The fourth light-hole miniband of a GaAs/AlGaAs superlattice with eight layers in 45.5 nm

At zero in-plane momentum, a light hole's envelope u(z) has H = −(d/dz) p (d/dz) + V, with p = (38.1/m) meV nm² for a relative mass m. These model layers repeat without end:

layer | material | d (nm) | V (meV) | m
1 | Al0.2Ga0.8As | 3.5 | 100 | 0.11
2 | GaAs | 7 | 0 | 0.09
3 | Al0.2Ga0.8As | 2 | 100 | 0.11
4 | GaAs | 10 | 0 | 0.09
5 | Al0.2Ga0.8As | 3.5 | 100 | 0.11
6 | GaAs | 7 | 0 | 0.09
7 | Al0.2Ga0.8As | 2.5 | 100 | 0.11
8 | GaAs | 10 | 0 | 0.09

Enclose miniband 4 for all Bloch vectors, in meV.

All bounds are rounded outwards (lower ones down, upper ones up). Widths, gaps and percentages come from the printed bounds.

A free (Neumann) cut lets u jump, so it can only lower the levels. A hard (Dirichlet) one forces u = 0, and can only raise them. Neither leaves any dependence on the Bloch vector. Cutting all eight interfaces leaves boxes with levels V + p(jπ/d)², from j = 0 if free and j = 1 if hard. Here p ≈ 346.4, 423.3, 346.4, 423.3, 346.4, 423.3, 346.4, 423.3 and pπ²/d² ≈ 279, 85.3, 855, 41.8, 279, 85.3, 547, 41.8. Rounded outwards, the free levels start 0, 0, 0, 0, 41 and the hard ones 42, 42, 86, 86, 168.

Cutting through the middles of layers 1, 3, 5 and 7 leaves four wells.

between layers | lowest free levels ≥ | lowest hard levels ≤
1 and 3 | 20.7, 91.6 | 43.8, 176.1
3 and 5 | 13.8, 59.7 | 25.6, 102.7
5 and 7 | 21.9, 91.9 | 41.9, 168.7
7 and 1 | 14.7, 60.7 | 24.8, 99.4

Sorted, these put miniband 4 in [21.9, 43.8] and miniband 5 above 59.7, which proves a gap between them.

Each level is certified by a count. A layer's solution with end values u and w gives ⟨H − E⟩ = a(u² + w²) − 2buw, where q = √(|E − V|/p), a = pq cot qd and b = pq/sin qd (hyperbolic if E < V). Adding these forms gives an exact Schur complement, a cyclic matrix in which neighbouring interfaces couple by −b (the last by +b if u is antiperiodic). So the levels below E number Σ ⌊qd/π⌋, over layers with E > V, plus that matrix's negative pivots (Wittrick–Williams).

By Floquet theory the bottom of miniband 4 is the fourth antiperiodic level. At E = 32.3, with p and q unrounded in the later columns:

layer | E − V | q | qd | a | b
1 | −67.7 | 0.4421 | 1.547 | 167.66 | 68.27
2 | 32.3 | 0.2762 | 1.934 | −44.38 | 125.07
3 | −67.7 | 0.4421 | 0.884 | 216.13 | 152.52
4 | 32.3 | 0.2762 | 2.762 | −293.31 | 315.76
5 | −67.7 | 0.4421 | 1.547 | 167.66 | 68.27
6 | 32.3 | 0.2762 | 1.934 | −44.38 | 125.07
7 | −67.7 | 0.4421 | 1.105 | 190.84 | 113.90
8 | 32.3 | 0.2762 | 2.762 | −293.31 | 315.76

From the interface before layer 1, the diagonal is −125.65, 123.28, 171.75, −77.18, −125.65, 123.28, 146.46, −102.47 and the corner entry 315.76. These rounded entries have pivots −126, 160, 74.2, −391, 130, 87.3, −32.7, 10.2, of the same signs as the exact ones, so the count is 0 + 3 = 3 and the bottom is above 32.3.

The top of miniband 4 is the fourth periodic level. At E = 35:

layer | E − V | q | qd | a | b
1 | −65 | 0.4332 | 1.516 | 165.24 | 69.22
2 | 35 | 0.2875 | 2.013 | −57.60 | 134.66
3 | −65 | 0.4332 | 0.866 | 214.49 | 153.27
4 | 35 | 0.2875 | 2.875 | −446.36 | 462.66
5 | −65 | 0.4332 | 1.516 | 165.24 | 69.22
6 | 35 | 0.2875 | 2.013 | −57.60 | 134.66
7 | −65 | 0.4332 | 1.083 | 188.90 | 114.76
8 | 35 | 0.2875 | 2.875 | −446.36 | 462.66

From the interface before layer 1, the diagonal is −281.12, 107.64, 156.89, −231.87, −281.12, 107.64, 131.30, −257.46 and the corner entry −462.66. These rounded entries have pivots −281, 125, 11.5, −2283, −187, 133, −4.8, 766, of the same signs as the exact ones, so the count is 0 + 4 = 4 and the top is below 35.

Bisecting on the same count gives the levels for each choice of cut:

cut at | bottom ≥ | top ≤ | excess over the last row's width | time
every interface | 0 | 86 | 3259% | –
every barrier | 21.9 | 43.8 | 755% | 0.7 s
middle of layer 1 only | 32.02 | 36.11 | 60% | 0.1 s on average
middle of layer 2 only | 31.9 | 69.1 | 1353% | –
middle of layer 3 only | 31.66 | 38.50 | 167% | –
middle of layer 4 only | 32.0 | 69.5 | 1365% | –
middle of layer 5 only | 31.94 | 35.73 | 48% | –
middle of layer 6 only | 31.8 | 69.3 | 1365% | –
middle of layer 7 only | 32.29 | 37.39 | 99% | –
middle of layer 8 only | 31.7 | 69.4 | 1373% | –
no cut | 32.35 | 34.91 | – | 0.1 s

The free cut in layer 3 loses about 0.69 at the bottom. Adding γu² just after it and subtracting γu² just before it changes nothing in the uncut crystal, but makes the bound 31.75 at γ = −150, 32.35 at γ = −300 and 32.15 at γ = −600 meV nm. These γ are chosen from the uncut crystal's edge state, as about half, once and twice its p(du/dz)/u ≈ −298 there.

With no cut, the bottom is also at most 32.36 and the top at least 34.90, so the width lies in [2.54, 2.56]. Miniband 3 ends in [31.60, 31.61], so the gap below lies in [0.74, 0.76]. Miniband 5 starts in [69.43, 69.44], so the gap above lies in [34.52, 34.54].